The one-dimensional soft-Coulomb model of H₃

Three electrons on a continuous line repel by w(r) = 1/√(r² + 0.25), in atomic units. Fixed nuclei of charges 1, 1 and 1 at x = −1.75, −0.25 and 1.75 attract each with v(x) = −1/√((x + 1.75)² + 0.25) − 1/√((x + 0.25)² + 0.25) − 1/√((x − 1.75)² + 0.25). E is the lowest doublet, and E′ the second doublet. Nuclear repulsion is not included.

Bounds, including those on v, orbital energies and Onsager's cost, are rounded outwards (lower ones down, upper ones up). Gaps and the percentage recovered come from the printed numbers.

Cutting the line at ±10 with Neumann conditions can only lower E, and v ≥ −0.309 outside. With one, two or three electrons out there, their repulsion dropped and the rest bounded as below, the energy is at least −4.228 − 0.309 = −4.537, −2.539 − 2 × 0.309 = −3.157 or −3 × 0.309 = −0.927. So a lower bound for |x| < 10 holds on the whole line, up to −4.537.

At the nuclei, v(−1.75) = −2 − 1/√2.5 − 1/√12.5 = −2.915, v(−0.25) = −1/√2.5 − 2 − 1/√4.25 = −3.118 and v(1.75) = −1/√12.5 − 1/√4.25 − 2 = −2.768. Inside the cuts, orbitals 1 to 4 have energies of at least −2.539, −2.028, −1.537, −0.854. Dropping w gives E ≥ −2 × 2.539 − 2.028 = −7.106.

Onsager: w is positive definite, so the three electrons with countercharges 0.8, 0.8 and 0.8 at −1.75, −0.25 and 1.75 have energy ≥ 0, self-terms included. In place of their repulsion, v becomes −0.2/√((x + 1.75)² + 0.25) − 0.2/√((x + 0.25)² + 0.25) − 0.2/√((x − 1.75)² + 0.25), at a cost of ½(3 + 0.8² + 0.8² + 0.8²)w(0) + 0.64w(1.5) + 0.64w(2) + 0.64w(3.5) ≤ 5.817. The new levels inside the cuts give E ≥ −2 × 0.441 − 0.222 − 5.817 = −6.921, recovering 9% of w's effect (about 1.99).

A preliminary trial state gives E ≤ −5.1. Bazley's inequality w ≥ P[P(w + c)⁻¹P]⁻¹P − c holds for any projection P and shift c > 0. If P keeps the orbital products with energy under the cutoff −5.1 + 3c, all others stay at or above −5.1, and a finite matrix gives the bound. Projected singly, the pairs in the orbitals (1,1,2), even or odd under exchange, would trade means for harmonic means:
pair | number | ⟨w⟩ | 1/⟨1/(w + 0.15)⟩ − 0.15
(1,1) even | 1 | 1.074 | 0.846
(1,2) odd | 1.5 | 0.721 − 0.220 ≈ 0.501 | 0.436
(1,2) even | 0.5 | 0.721 + 0.220 ≈ 0.941 | 0.709
First order is about −7.106 + 1.074 + 1.5 × 0.501 + 0.5 × 0.941 ≈ −4.810. The cutoff −4.65 keeps 34 doublets and gives −5.158. The best trial state's main configurations in the first eight orbitals have these uncertified weights.
orbitals | energy | in that matrix's lowest state | in the best trial state
(1,1,2) | −2 × 2.539 − 2.028 = −7.106 | 0.7964 | 0.7693
(1,2,3) | −2.539 − 2.028 − 1.537 = −6.104 | 0.0904 | 0.1030
(1,1,3) | −2 × 2.539 − 1.537 = −6.615 | 0.0515 | 0.0460
(1,1,4) | −2 × 2.539 − 0.854 = −5.932 | 0.0339 | 0.0397
(2,3,3) | −2.028 − 2 × 1.537 = −5.102 | 0.0094 | 0.0121
(1,2,4) | −2.539 − 2.028 − 0.854 = −5.421 | 0.0033 | 0.0050
(2,2,3) | −2 × 2.028 − 1.537 = −5.593 | 0.0029 | 0.0042
all others | – | 0.0122 | 0.0207

Rayleigh–Ritz with walls at ±10 gives upper bounds, and gaps are relative to w's effect, 1.99.
c | cutoff | Neumann states | lower | upper | gap | time
0.15 | −4.65 | 34 | −5.158 | −5.092 | 3.3% | 60 ms
0.5 | −3.6 | 89 | −5.132 | −5.103 | 1.5% | 80 ms
1 | −2.1 | 306 | −5.121 | −5.110 | 0.55% | 0.16 s
2 | 0.9 | 1262 | −5.1156 | −5.1125 | 0.16% | 1.7 s
So −5.1156 ≤ E ≤ −5.1125. The trial state has ⟨Σw⟩ ≈ 1.73 and largest natural occupations 1.905, 1.000, 0.086, 0.007, with 1.034, 0.962 and 1.004 electrons nearest to x = −1.75, −0.25 and 1.75.

The same method encloses the other state.
state | bound without w (inside the cuts) | main orbitals and weight | lower | upper | minus E
second doublet | −6.615 | (1,2,2), 59% | −4.8390 | −4.8364 | [0.2735, 0.2792]

Moving the three nuclei gives:
spacings | nuclear repulsion | that plus E | E′ − E
0.5, 1 | w(0.5) + w(1) + w(1.5) = 2.9411 | [−3.510, −3.495] | [0.338, 0.452]
1, 1.5 | w(1) + w(1.5) + w(2.5) = 1.9191 | [−3.7766, −3.7672] | [0.4510, 0.4685]
1.5, 2 | w(1.5) + w(2) + w(3.5) = 1.40037 | [−3.7153, −3.7121] | [0.2735, 0.2792]
2, 2.5 | w(2) + w(2.5) + w(4.5) = 1.0982 | [−3.6205, −3.6152] | [0.1365, 0.1464]
3, 3.5 | w(3) + w(3.5) + w(6.5) = 0.7650 | [−3.53471, −3.53401] | [0.02098, 0.02242]
So along this path the total has a local minimum between (0.5, 1) and (1.5, 2).